Nine spin-polarized electrons on Haldane's sphere at 2l = 23 with V₁ and V₃ repulsion

N = 9 spin-polarized electrons share the 24 orbitals of one Landau level on a sphere, a finite shell with l = 23/2. That is one flux quantum below the value 2l = 3 N − 3 of Laughlin's ν = 1/3 state. With n_m the number of pairs of angular momentum 2l − m (m odd), and Haldane's pseudopotentials V_m as coefficients,
H = n₁ + 0.5 n₃.
Bound the ground-state energy E.

Bounds are rounded outwards (lower ones down, upper ones up), and the certificate's constant down. Gaps come from the printed numbers.

The 12 numbers n_m ≥ 0 sum to 36. Spread evenly over the pair states they give 8.54, the mean energy of all 1,307,504 states. The occupations 110000000011111100000001 of the L_z orbitals give E ≤ 5.55. An unrestricted determinant (0.2 s) gives E ≤ 5.33. The best vector in 30,441 occupation states (2 s) gives E ≤ 4.49. Gaps to the best upper bound are given as shares of the 4.05 gained below that mean.

Minimizing ⟨H⟩ over mean n_m, under conditions that every state obeys, bounds E from below. The rank-k density multipole has the square G_k = 9 + 2 Σ R_k(m) n_m ≥ 0, where the 6j symbol in R_k(m) = 24(−1)^m{23/2 23/2 23−m; 23/2 23/2 k} makes it a polynomial in x = (23 − m)(24 − m)/287.5 − 1: R₁ = x, R₂ = (1725 x² + 6 x − 575)/1144.
The G_k with k ≤ 2 leave the bound at the trivial 0.
With G₁, …, G₃ alone, the minimum 1.77 has n₁ ≈ 1.78, n₅ ≈ 20.91, n₁₃ ≈ 1.24 and n₁₅ ≈ 12.07, where R₃ ≈ −0.026, −0.279, 0.345, 0.079 and G₁ = G₂ = G₃ = 0. Dually, with rounded multipliers, every V_m ≥ 0.2559 + 0.6718 R₁ + 0.6505 R₂ + 0.3308 R₃, and Σ R_k n_m ≥ −4.5, so E ≥ 36·0.2559 − 4.5·1.6531 ≥ 1.77.
With G₁, …, G₆ alone, the minimum 1.78 has n₁ ≈ 1.78, n₅ ≈ 20.87, n₁₃ ≈ 1.61, n₁₅ ≈ 11.63 and n₂₃ ≈ 0.103, where R₆ ≈ −0.451, −0.046, 0.158, −0.266, 1.000 and G₁ = G₂ = G₃ = G₆ = 0. Dually, again with rounded multipliers, every V_m ≥ 0.2602 + 0.6734 R₁ + 0.6768 R₂ + 0.2995 R₃ + 0.0359 R₆, so E ≥ 36·0.2602 − 4.5·1.6856 ≥ 1.78.
With G₁, …, G₈ alone, the minimum 2.06 has n₁ ≈ 2.07, n₅ ≈ 19.35, n₉ ≈ 2.23, n₁₁ ≈ 2.00, n₁₅ ≈ 5.90 and n₁₇ ≈ 4.45, where R₇ ≈ −0.361, −0.310, 0.296, −0.086, −0.005, 0.402 and G₁ = G₂ = G₃ = G₆ = G₇ = 0.
Each row gives the bound, and the multipole that its minimum violates most, both from unrounded n_m.
conditions | E ≥ | gap | worst multipole | time
G_k, k ≤ 2 | 0.00 | 111% | G₇ = −20 | <1 ms
G_k, k ≤ 3 | 1.77 | 67% | G₇ = −6.2 | <1 ms
G_k, k ≤ 4 | 1.77 | 67% | G₇ = −6.2 | 1 ms
G_k, k ≤ 5 | 1.77 | 67% | G₇ = −6.2 | 1 ms
G_k, k ≤ 6 | 1.78 | 67% | G₇ = −6.6 | 2 ms
G_k, k ≤ 8 | 2.06 | 60% | G₁₄ = −3.1 | 3 ms
G_k, k ≤ 10 | 2.06 | 60% | G₁₄ = −3.1 | 3 ms
G_k, k ≤ 12 | 2.06 | 60% | G₁₄ = −3.1 | 5 ms
G_k, k ≤ 16 | 2.32 | 54% | all ≥ 0 | 8 ms

A rounded certificate for the full linear program subtracts
0.339 G₁ + 0.291 G₂ + 0.131 G₃ + 0.024 G₇ + 0.008 G₁₂ + 0.039 G₁₃ + 0.084 G₁₄
from H, leaving the constant −8.2440 and pair energies ≥ 0.2929. So E ≥ 36·0.2929 − 8.2440 ≥ 2.30. The best trial state's excess of 2.19 over that sits, by unrounded values, in n₃ (27%), G₃ (20%), G₂ (16%), G₁₄ (13%), G₁₃ (6%) and G₇ (6%), with the other 12% in smaller terms. The unrounded certificate, which isn't printed, proves the stronger 2.32.

For cubic O, O†O + OO† has no three-body part, so it constrains the n_m too. Its positivity for O = a†a†a† (T1: 30 blocks up to 4×4, 50 ms) gives 2.48 (gap 50%). Adding O = a†a†a (T2: 34 blocks up to 12×12, 0.1 s) gives 3.83 (gap 16%). In all, 3.83 ≤ E ≤ 4.49, with the lower bound from the run with T2, whose own certificate isn't printed.

The mean n_m for m ≤ 19 at each optimum, and the structure factor from all the unrounded n_m (uncertified):
m | x | spread evenly | linear program | + T1, T2 | best trial
1 | 0.76 | 5.87 | 2.33 | 2.62 | 2.19
3 | 0.46 | 5.35 | 0 | 2.43 | 4.60
5 | 0.19 | 4.83 | 17.27 | 11.03 | 9.31
7 | −0.05 | 4.30 | 2.33 | 4.83 | 4.27
9 | −0.27 | 3.78 | 3.16 | 3.54 | 2.89
11 | −0.46 | 3.26 | 0 | 2.53 | 2.81
13 | −0.62 | 2.74 | 1.47 | 1.80 | 2.89
15 | −0.75 | 2.22 | 5.54 | 2.16 | 2.95
17 | −0.85 | 1.70 | 1.55 | 2.28 | 2.30
19 | −0.93 | 1.17 | 2.34 | 1.63 | 1.23
G_k/9 for k = 1, …, 12, linear program: 0, 0, 0, 1.64, 2.32, 0.004, 0, 0.47, 1.32, 2.06, 1.56, 0.
+ T1, T2: 0.003, 0.09, 0.25, 1.64, 1.30, 0.56, 0.42, 0.63, 1.15, 1.32, 0.96, 0.58.
Best trial: 0.02, 0.14, 0.38, 1.07, 1.56, 0.76, 0.62, 0.74, 0.99, 1.04, 0.79, 0.55.

With the same H and other fluxes:
2l | E ≥ | E ≤
21 | 4.84 | 5.51
22 | 4.31 | 4.98
23 | 3.83 | 4.49
24 | 3.37 | 3.88
The cusp E(22) + E(24) − 2E(23) lies between −1.30 and 1.20, which leaves its sign open.